Bazley's bounds for two charged anyons with statistics parameter 1/5 in a trap

Two anyons in a plane gain the phase exp(iπα), α = 1/5, on exchange, and their wavefunction vanishes at contact. They have H = ½(p₁² + p₂² + r₁² + r₂²) + V in oscillator units, with V = 3/r at distance r. E is the lowest level with relative angular momentum −2 + α and an unexcited centre of mass.

Bounds are rounded outwards (lower ones down, upper ones up). Gaps and other percentages come from the printed numbers.

Write the state as f(r) times the free r^(9/5) exp(−r²/4). On f, H = 19/5 + K + V, and means ⟨…⟩ have the weight r^(23/5) exp(−r²/2). Here Krᵏ = k rᵏ − k(k + 18/5) rᵏ⁻², so Kr² = −56/5 + 2r². ⟨Krᵏ⟩ = 0 and ⟨r⟩ = μ = √2 Γ(33/10)/Γ(14/5) ≈ 2.263629 give ⟨r⁻¹⟩ = (5/23)μ, ⟨r²⟩ = 28/5, ⟨r³⟩ = (33/5)μ, ⟨r⁴⟩ = 1064/25 and ⟨r⁵⟩ = (1419/25)μ.

K has eigenfunctions f₀ = 1 and f₁ = 1 − (5/28)r², at 0 and 2, and ⟨f₁²⟩ = ⟨1 − (5/14)r² + (25/784)r⁴⟩ = 1 − 2 + 19/14 = 5/14. If P projects on the first n, Schwarz's inequality gives Bazley's V ≥ P(PV⁻¹P)⁻¹P. K plus this smaller operator is an n × n matrix with all other levels untouched, so its levels are lower bounds. V⁻¹ = r/3 needs
⟨f₀|r|f₀⟩ = ⟨r⟩ = μ
⟨f₀|r|f₁⟩ = ⟨r − (5/28)r³⟩ = μ − (33/28)μ = −(5/28)μ
⟨f₁|r|f₁⟩ = ⟨r − (5/14)r³ + (25/784)r⁵⟩ = μ − (33/14)μ + (1419/784)μ = (355/784)μ.
Normalized, V⁻¹ ≈ [[0.7545, −0.2255], [−0.2255, 0.9567]], which is inverted before rounding.
n = 1 gives the level 3/(μ) ≈ 1.325 < 2, so E − 19/5 ≥ 1.325.
For n = 2, inverting and adding K gives [[1.426, 0.336], [0.336, 3.125]], with lowest eigenvalue 2.2755 − √(0.8495² + 0.336²) ≈ 1.362 < 4, so E − 19/5 ≥ 1.361.

From above, ⟨1/r − (5/28)r⟩ = (5/23)μ − (5/28)μ = (25/644)μ and ⟨1/r − (5/14)r + (25/784)r³⟩ = (5/23)μ − (5/14)μ + (165/784)μ = (1275/18032)μ give the Ritz matrix [[1.476, 0.441], [0.441, 3.344]], with lowest eigenvalue 2.41 − √(0.934² + 0.441²) ≈ 1.377. Here are the bounds on E − 19/5, with gaps relative to V's shift of this level, about 1.37.
n | lower | upper | gap
1 | 1.325 | 1.477 | 11%
2 | 1.361 | 1.378 | 1.2%
4 | 1.3693 | 1.3725 | 0.23%
8 | 1.37123 | 1.37186 | 0.046%
16 | 1.37164 | 1.37178 | 0.010%
32 | 1.371737 | 1.371763 | 0.0019%
The last step divides the gap by 0.010/0.0019 ≈ 5.3 ≈ 2^2.4, and 90% of the rest is the lower bound's, measured from the middle of the final enclosure. Even functions miss the cusp f′(0)/f(0) = 15/23. Inner projections and Rayleigh–Ritz on 6 powers of r, odd ones included (20 ms), give 1.37176036766 ≤ E − 19/5 ≤ 1.37176036785. Altogether 5.17176036766 ≤ E ≤ 5.17176036785.